The magnetization curve of the spin-(2, ½) Heisenberg dimerized J₁–J₂ chain

Each cell n ∈ ℤ has spins aₙ and bₙ of lengths 2 and ½ (ħ = 1), and

H = H₀ − h Sᶻ_total, with H₀ = Σₙ [aₙ·bₙ + 0.25 bₙ·aₙ₊₁ + 2 (aₙ·aₙ₊₁ + bₙ·bₙ₊₁)].

Bound M, the ground state's Sᶻ per cell, for h ≥ 0.

Bounds on energies, M and h are rounded outwards (lower ones down, upper ones up). Widths come from the printed bounds.

Let e(h) be the ground-state energy per cell. At h = 10.5, the translates of

K = 0.6 a₁·b₁ + 0.4 a₂·b₂ + 0.25 b₁·a₂ + 2 a₁·a₂ + 2 b₁·b₂ − 5.25 aᶻ₁ − 5.25 aᶻ₂ − 5.25 bᶻ₁ − 5.25 bᶻ₂

add up to H. The lowest sectors of K begin at −17.329 for total Sᶻ = 1 (16 states), −19.851 for 2 (12), −20.6953 for 3 (8) and −19.590 for 4 (4). So e(10.5) ≥ −20.696.

Below, L ≤ e comes in the same way from clusters of up to seven spins, with optimized weights. These are separate certificates, which are not printed, and L(10.5) = −19.759 improves on the bound from K. A matrix-product state with ⟨H₀⟩ ≤ ε and magnetization m (both rounded safely) gives e ≤ U = ε − hm, rounded up. Reversing all spins shows that M ≥ 0 for h > 0. A ground state at h is a trial state at h′, so (h′ − h)M ≤ U(h) − L(h′), and the best h′ on each side gives the last column. A cluster certificate proves M = 2.5 for h > 16.681.

h | ε | m | U | L | proved M
0 | −10.9658 | 0 | −10.9658 | −11.437 | within ±0.35
1.5 | −10.8078 | 0.1977 | −11.1043 | −11.571 | 0 to 0.57
3 | −10.2575 | 0.4409 | −11.5802 | −12.011 | 0.04 to 0.82
4.5 | −9.2684 | 0.7042 | −12.4373 | −12.808 | 0.28 to 1.06
6 | −7.8977 | 0.9658 | −13.6925 | −14.026 | 0.58 to 1.28
7.5 | −6.3476 | 1.196 | −15.3176 | −15.621 | 0.86 to 1.48
9 | −4.6433 | 1.4028 | −17.2685 | −17.529 | 1.09 to 1.67
10.5 | −2.7115 | 1.601 | −19.522 | −19.759 | 1.32 to 1.86
12 | −0.5068 | 1.797 | −22.0708 | −22.301 | 1.54 to 2.03
13.5 | 2.0037 | 1.9939 | −24.9139 | −25.106 | 1.74 to 2.18
15 | 4.8758 | 2.1953 | −28.0537 | −28.171 | 1.96 to 2.33
16.5 | 8.4983 | 2.4246 | −31.5076 | −31.546 | 2.22 to 2.495
18 | 9.75 | 2.5 | −35.25 | −35.25 | 2.5

The trial magnetization rises at every step of this grid until it saturates.

At h = 9, the rows 7.5 and 10.5 give (−15.621 + 17.2685)/1.5 ≤ M ≤ (−17.2685 + 19.759)/1.5. That interval depends on the cluster (a run of sites in the order a₁, b₁, a₂, …) as follows.

best of up to three clusters of each length, by the sum of both L | L(7.5) | L(10.5) | M(9) | width, as a part of saturation | time
a₁…b₂ | −16.851 | −20.696 | 0.27 to 2.29 | 81% | 0.06 s
a₁…a₃ | −15.901 | −20.006 | 0.91 to 1.83 | 37% | 0.2 s
a₁…b₃ | −15.888 | −20.003 | 0.92 to 1.83 | 36% | 0.8 s
first table (up to 7 spins) | −15.621 | −19.759 | 1.09 to 1.67 | 23% | 3 s

The rounded table can't prove an exactly flat plateau, but it limits how wide one can be. A state of magnetization M has ⟨H₀⟩ ≥ L + hM for every row of the first table. To be a ground state it must lie at or below every trial energy, which is possible only between the fields listed here for chosen values of M.

M | ⟨H₀⟩ ≥ | lowest h | highest h
1/2 | −10.511 | (−10.511 + 10.8078)/(0.5 − 0.1977) ≥ 0.98 | (−7.8977 + 10.511)/(0.9658 − 0.5) ≤ 5.62
3/2 | −4.009 | (−4.009 + 6.3476)/(1.5 − 1.196) ≥ 7.69 | (−0.5068 + 4.009)/(1.797 − 1.5) ≤ 11.80